Two-electron density-matrix bounds for triplet AgN, (12e, 8o)

The bond length is set to 2.00 Å. H is the Coulomb Hamiltonian of 12 electrons in the 8 natural orbitals of a ³A₂ CASSCF/def2-SVP (core potential on Ag) solution, with 7 inner orbitals (4 a₁, 1 a₂, 1 b₁, 1 b₂) kept full. This finite model is defined by its integrals in double precision, and its lower bounds say nothing about the continuum.

Orbitals (C2v labels; main atomic weights):
1 (a₁): σ; N 2s 74%, Ag 4d 26%
2 (b₁), 3 (b₂): Ag 4dπ
4 (a₁): σ*; Ag 4d 71%, N 2s 24%
5 (a₁): σ; N 2p 71%, Ag 5s 26%
6 (b₁), 7 (b₂): N 2pπ
8 (a₁): σ*; Ag 5s 62%, N 2p 27%

The determinant Φ with occupations |22222110⟩ and unpaired spins up lies at −200.3643 hartree. E is H's lowest triplet eigenvalue, in millihartree (mEh) from there, and −E will be called the correlation energy. How closely does each positivity condition bound E, and what does it forbid?

Energy bounds are rounded outwards (lower ones down, upper ones up). The gaps and percentages that follow come from the printed numbers, and are rounded down where marked ≥.

⟨H⟩ is linear in the one- and two-electron density matrices (the moments), so its minimum under conditions that every state obeys is a lower bound, here certified in interval arithmetic. The minimizing moments are called the optimum. With annihilators a, occupations n = a†a and their total N, ⟨B†B⟩ ≥ 0 for any linear combination B of monomials aa (D), a†a† (Q) or a†a (G). For aaa (T1) or a†aa (T2), the three-electron terms cancel in ⟨B†B + BB†⟩ ≥ 0. With S_z = S = 1, the sum rules are ⟨X(N↑ − 7)⟩ = ⟨X(N↓ − 5)⟩ = ⟨XS₊⟩ = 0 for X = 1 or a†a. They fix 21 ↑↑, 35 ↑↓ and 10 ↓↓ electron pairs, and 0, 3 and 3 hole pairs. The 876 distinct moments fill blocks of these sizes.
operators | A₁ | A₂ | B₁ | B₂
D, Q, ΔS_z = 0 | 24 | 8 | 16 | 16
D, Q, ΔS_z = ±1 | 8 | 4 | 8 | 8
G, ΔS_z = 0 | 48 | 16 | 32 | 32
G, ΔS_z = ±1 | 24 | 8 | 16 | 16
T1, ΔS_z = ±1/2 | 64 | 48 | 56 | 56
T1, ΔS_z = ±3/2 | 12 | 16 | 14 | 14
T2, ΔS_z = ±1/2 | 224 | 144 | 184 | 184
T2, ΔS_z = ±3/2 | 64 | 48 | 56 | 56

H couples Φ by V = 131 mEh to a function with occupations |22220112⟩ that lies Δ = 572 above it, so those two alone reach about Δ/2 − √(V² + Δ²/4) = −29. Full CI (96 ³A₂ functions) gives a state Ψ with the leading weights |22222110⟩ 0.919, |22220112⟩ 0.043, |22221111⟩ 0.033, |21221211⟩ 0.0014, |22121121⟩ 0.0014, |22202112⟩ 0.00057 and occupations 1.999, 1.998, 1.998, 1.998, 1.878, 1.002, 1.002, 0.125. Ψ proves E ≤ −40.6026 and is numerically exact, so a lower bound's gap to that is its own slack. Among cheaper upper bounds, CISD (47 functions) gives −40.39 and CISDT (84 functions) gives −40.5953, with excitations counted by orbital occupations.

In the ladder, Pauli caps each spin orbital at one electron. An eigenvalue is the least value of a condition's mean square over B with coefficients of norm 1, and the last column has those below −10⁻⁵ of the next two conditions, at each optimum.
conditions | E ≥ | gap | gap over −E | seconds | eigenvalues
D | −13401 | 13360.3974 | 32905% | 0.6 | Q −5.0, G −31
D+Pauli | −10618 | 10577.3974 | 26051% | 0.7 | Q −1.0, G −9.0
DQ | −132.7 | 92.0974 | 227% | 0.8 | G −0.60, T1 −0.33
DG | −54.19 | 13.5874 | 33% | 1 | Q −0.044, T1 −0.032
DQG | −41.119 | 0.5164 | 1.3% | 1.2 | T1 −0.00050, T2 −0.0021
DQG+T1 | −41.053 | 0.4504 | 1.1% | 2.1 | T2 −0.0011
DQG+T2 | −40.6132 | 0.0106 | 0.026% | 14 | –
DQG+T1+T2 | −40.6132 | 0.0106 | 0.026% | 12 | –

D alone lets orbital 4 [σ*] hold 5.76 electrons, and Pauli closes 21% of the D gap.

The D+Pauli optimum violates Q, for example on orbitals 2, 3 [Ag 4dπ]. For B = a†₂↑a†₃↑, B†B = (1−n₂↑)(1−n₃↑) = 1 − n₂↑ − n₃↑ + n₂↑n₃↑ has the rounded mean 0.000 in Ψ, but −1.000 in that optimum. In all, Q closes 99.1% of the D+Pauli gap. Imposing this inequality alone gives E ≥ −10452, or 1.6% of the gain from Q. All of Q on these 2 orbitals gives E ≥ −9526, or 10% of that gain.

The DQ optimum violates G, for example on orbitals 2 [Ag 4dπ], 5 [σ], 6 [N 2pπ] and 8 [σ*]. Take B₁ = a†₆↓a₂↓, B₂ = a†₈↓a₅↓ and B₃ = a†₅↑a₈↑.
rounded mean of | Ψ | DQ
B₁†B₁ = n₂↓(1−n₆↓) = n₂↓ − n₂↓n₆↓ | 0.990 | 0.659
B₂†B₂ = n₅↓(1−n₈↓) = n₅↓ − n₅↓n₈↓ | 0.930 | 0.627
B₃†B₃ = (1−n₅↑)n₈↑ = n₈↑ − n₅↑n₈↑ | 0.053 | 0.157
B₁†B₂ = a†₂↓a₆↓a†₈↓a₅↓ = −a†₂↓a†₈↓a₆↓a₅↓ | 0.006 | −0.005
B₁†B₃ = a†₂↓a₆↓a†₅↑a₈↑ = a†₂↓a†₅↑a₈↑a₆↓ | −0.026 | −0.253
B₂†B₃ = a†₅↓a₈↓a†₅↑a₈↑ = a†₅↑a†₅↓a₈↓a₈↑ | −0.199 | −0.328
For B = B₁ + B₂ + 2B₃, the last column gives ⟨B†B⟩ = 0.659 + 0.627 + 4×0.157 − 2×0.005 − 4×0.253 − 4×0.328 = −0.420, against 1.244 in Ψ. In all, G closes 99.4% of the DQ gap. Imposing this 3×3 block alone gives E ≥ −129.6, or 3.4% of the gain from G. All of G on these 4 orbitals gives E ≥ −105.3, or 30% of that gain.

The DG optimum violates Q, for example on orbitals 4 [σ*], 5 [σ] and 8 [σ*]. Take B₁ = a†₈↑a†₈↓, B₂ = a†₅↑a†₅↓ and B₃ = a†₄↑a†₄↓.
rounded mean of | Ψ | DG
B₁†B₁ = (1−n₈↑)(1−n₈↓) = 1 − n₈↑ − n₈↓ + n₈↑n₈↓ | 0.919 | 0.872
B₂†B₂ = (1−n₅↑)(1−n₅↓) = 1 − n₅↑ − n₅↓ + n₅↑n₅↓ | 0.043 | 0.045
B₃†B₃ = (1−n₄↑)(1−n₄↓) = 1 − n₄↑ − n₄↓ + n₄↑n₄↓ | 0.001 | −0.001
B₁†B₂ = a₈↓a₈↑a†₅↑a†₅↓ = a†₅↑a†₅↓a₈↓a₈↑ | −0.199 | −0.209
B₁†B₃ = a₈↓a₈↑a†₄↑a†₄↓ = a†₄↑a†₄↓a₈↓a₈↑ | −0.023 | −0.072
B₂†B₃ = a₅↓a₅↑a†₄↑a†₄↓ = a†₄↑a†₄↓a₅↓a₅↑ | 0.005 | −0.005
The last column's −0.001 for B₃ is already impossible, and the cross terms make it worse. For B = B₁ + 3B₂ + 3B₃, ⟨B†B⟩ = 0.872 + 9×0.045 − 9×0.001 − 6×0.209 − 6×0.072 − 18×0.005 = −0.508, against 0.073 in Ψ. In all, Q closes 96% of the DG gap. Imposing this 3×3 block alone gives E ≥ −52.94, or 9.6% of the gain from Q. All of Q on these 3 orbitals gives E ≥ −52.32, or 14% of that gain.

The DQG optimum violates T1, for example on orbitals 1 [σ] and 6, 7 [N 2pπ]. For B = a₇↓a₆↓a₁↓ (braces are anticommutators), {B†, B} = n₁↓n₆↓n₇↓ + (1−n₁↓)(1−n₆↓)(1−n₇↓) = 1 − n₁↓ − n₆↓ − n₇↓ + n₁↓n₆↓ + n₁↓n₇↓ + n₆↓n₇↓ has the mean 0.00037 in Ψ, but −0.00017 in that optimum. In all, T1 closes 13% of the DQG gap. Imposing this inequality alone gives E ≥ −41.114, or 7.6% of the gain from T1. All of T1 on these 3 orbitals gives E ≥ −41.114, or 7.6% of that gain.

The DQG optimum violates T2, for example on orbitals 2 [Ag 4dπ], 5 [σ] and 8 [σ*]. Take B₁ = a†₈↑a₅↓a₂↓ and B₂ = a†₅↑a₈↓a₂↓.
rounded mean of | Ψ | DQG
{B₁†, B₁} = n₂↓n₅↓(1−n₈↑) + (1−n₂↓)(1−n₅↓)n₈↑ = n₈↑ + n₂↓n₅↓ − n₂↓n₈↑ − n₅↓n₈↑ | 0.91956 | 0.91837
{B₂†, B₂} = n₂↓(1−n₅↑)n₈↓ + (1−n₂↓)n₅↑(1−n₈↓) | 0.04325 | 0.04309
{B₁†, B₂} = −[n₂↓ + (1−n₂↓)]a†₅↑a†₅↓a₈↓a₈↑ = −a†₅↑a†₅↓a₈↓a₈↑ | 0.19883 | 0.19936
In the last column the cross term's size exceeds the Cauchy–Schwarz limit √(0.91837×0.04309) = 0.19893. For B = 2B₁ − 9B₂, ⟨B†B + BB†⟩ = 4×0.91837 + 81×0.04309 − 36×0.19936 = −0.01319, against 0.02361 in Ψ. In all, T2 closes 98% of the DQG gap. Imposing this 2×2 block alone gives E ≥ −41.116, or 0.6% of the gain from T2. All of T2 on these 3 orbitals gives E ≥ −41.104, or 3.0% of that gain.

The DQG+T1 optimum violates T2, for example on orbitals 2, 3 [Ag 4dπ], 5 [σ], 7 [N 2pπ] and 8 [σ*]. Take B₁ = a†₈↑a₅↓a₂↓, B₂ = a†₅↑a₈↓a₂↓, B₃ = a†₅↑a₅↓a₂↓ and B₄ = a†₇↑a₃↓a₂↓.
rounded mean of | Ψ | DQG+T1
{B₁†, B₁} = n₂↓n₅↓(1−n₈↑) + (1−n₂↓)(1−n₅↓)n₈↑ = n₈↑ + n₂↓n₅↓ − n₂↓n₈↑ − n₅↓n₈↑ | 0.91956 | 0.91855
{B₂†, B₂} = n₂↓(1−n₅↑)n₈↓ + (1−n₂↓)n₅↑(1−n₈↓) | 0.04325 | 0.04335
{B₃†, B₃} = n₂↓(1−n₅↑)n₅↓ + (1−n₂↓)n₅↑(1−n₅↓) | 0.00981 | 0.01000
{B₄†, B₄} = n₂↓n₃↓(1−n₇↑) + (1−n₂↓)(1−n₃↓)n₇↑ | 0.00839 | 0.00842
{B₁†, B₂} = −[n₂↓ + (1−n₂↓)]a†₅↑a†₅↓a₈↓a₈↑ = −a†₅↑a†₅↓a₈↓a₈↑ | 0.19883 | 0.19928
{B₁†, B₃} = −[n₂↓n₅↓ − (1−n₂↓)(1−n₅↓)]a†₅↑a₈↑ = (1 − n₂↓ − n₅↓)a†₅↑a₈↑ | 0.08725 | 0.08597
{B₁†, B₄} = −[n₂↓ + (1−n₂↓)]a†₅↓a†₇↑a₈↑a₃↓ = −a†₅↓a†₇↑a₈↑a₃↓ | 0.00012 | 0.00035
{B₂†, B₃} = [n₂↓(1−n₅↑) − (1−n₂↓)n₅↑]a†₈↓a₅↓ = (n₂↓ − n₅↑)a†₈↓a₅↓ | 0.01889 | 0.01810
{B₂†, B₄} = [n₂↓ + (1−n₂↓)]a†₇↑a†₈↓a₅↑a₃↓ = a†₇↑a†₈↓a₅↑a₃↓ | −0.00036 | 0.00004
{B₃†, B₄} = −[n₂↓ + (1−n₂↓)]a†₅↓a†₇↑a₅↑a₃↓ = −a†₅↓a†₇↑a₅↑a₃↓ | −0.00243 | −0.00276
For B = 4B₁ − 15B₂ − 7B₃ − 2B₄, the last column gives ⟨B†B + BB†⟩ = 16×0.91855 + 225×0.04335 + 49×0.01000 + 4×0.00842 − 120×0.19928 − 56×0.08597 − 16×0.00035 + 210×0.01810 + 60×0.00004 − 28×0.00276 = −0.03317, against 0.08820 in Ψ. In all, T2 closes 98% of the DQG+T1 gap. Imposing this 4×4 block alone gives E ≥ −41.050, or 0.7% of the gain from T2. All of T2 on these 5 orbitals gives E ≥ −41.042, or 2.5% of that gain.

The optima's moments, here and above, are uncertified. In this selection, n with no arrow counts both spins, and S is an orbital's spin.
rounded mean of | Ψ | DQG+T1+T2 | DQG+T1 | DQG | DQ
n₁ | 1.999 | 1.999 | 1.999 | 1.999 | 1.954
n₂, n₃ | 1.998 | 1.998 | 1.997 | 1.997 | 1.814
n₄ | 1.998 | 1.998 | 1.997 | 1.997 | 1.829
n₅ | 1.878 | 1.878 | 1.877 | 1.876 | 1.560
n₆, n₇ | 1.002 | 1.002 | 1.003 | 1.003 | 1.323
n₈ | 0.125 | 0.125 | 0.126 | 0.127 | 0.384
a†₈↑a†₈↓a₅↓a₅↑ | −0.199 | −0.199 | −0.199 | −0.199 | −0.328
a†₈↑a†₈↓a₄↓a₄↑ | −0.023 | −0.023 | −0.024 | −0.023 | −0.052
a†₈↑a†₈↓a₁↓a₁↑ | −0.016 | −0.016 | −0.018 | −0.018 | −0.012
S₆·S₇ | 0.249 | 0.249 | 0.249 | 0.248 | 0.084
S₅·S₆ | −0.008 | −0.008 | −0.008 | −0.008 | 0.003

So −40.6132 ≤ E ≤ −40.6026. CISD provably holds at least 40.39/41.119 ≥ 98.2% of the correlation energy by DQG, and 40.39/40.6132 ≥ 99.4% by DQG+T1+T2.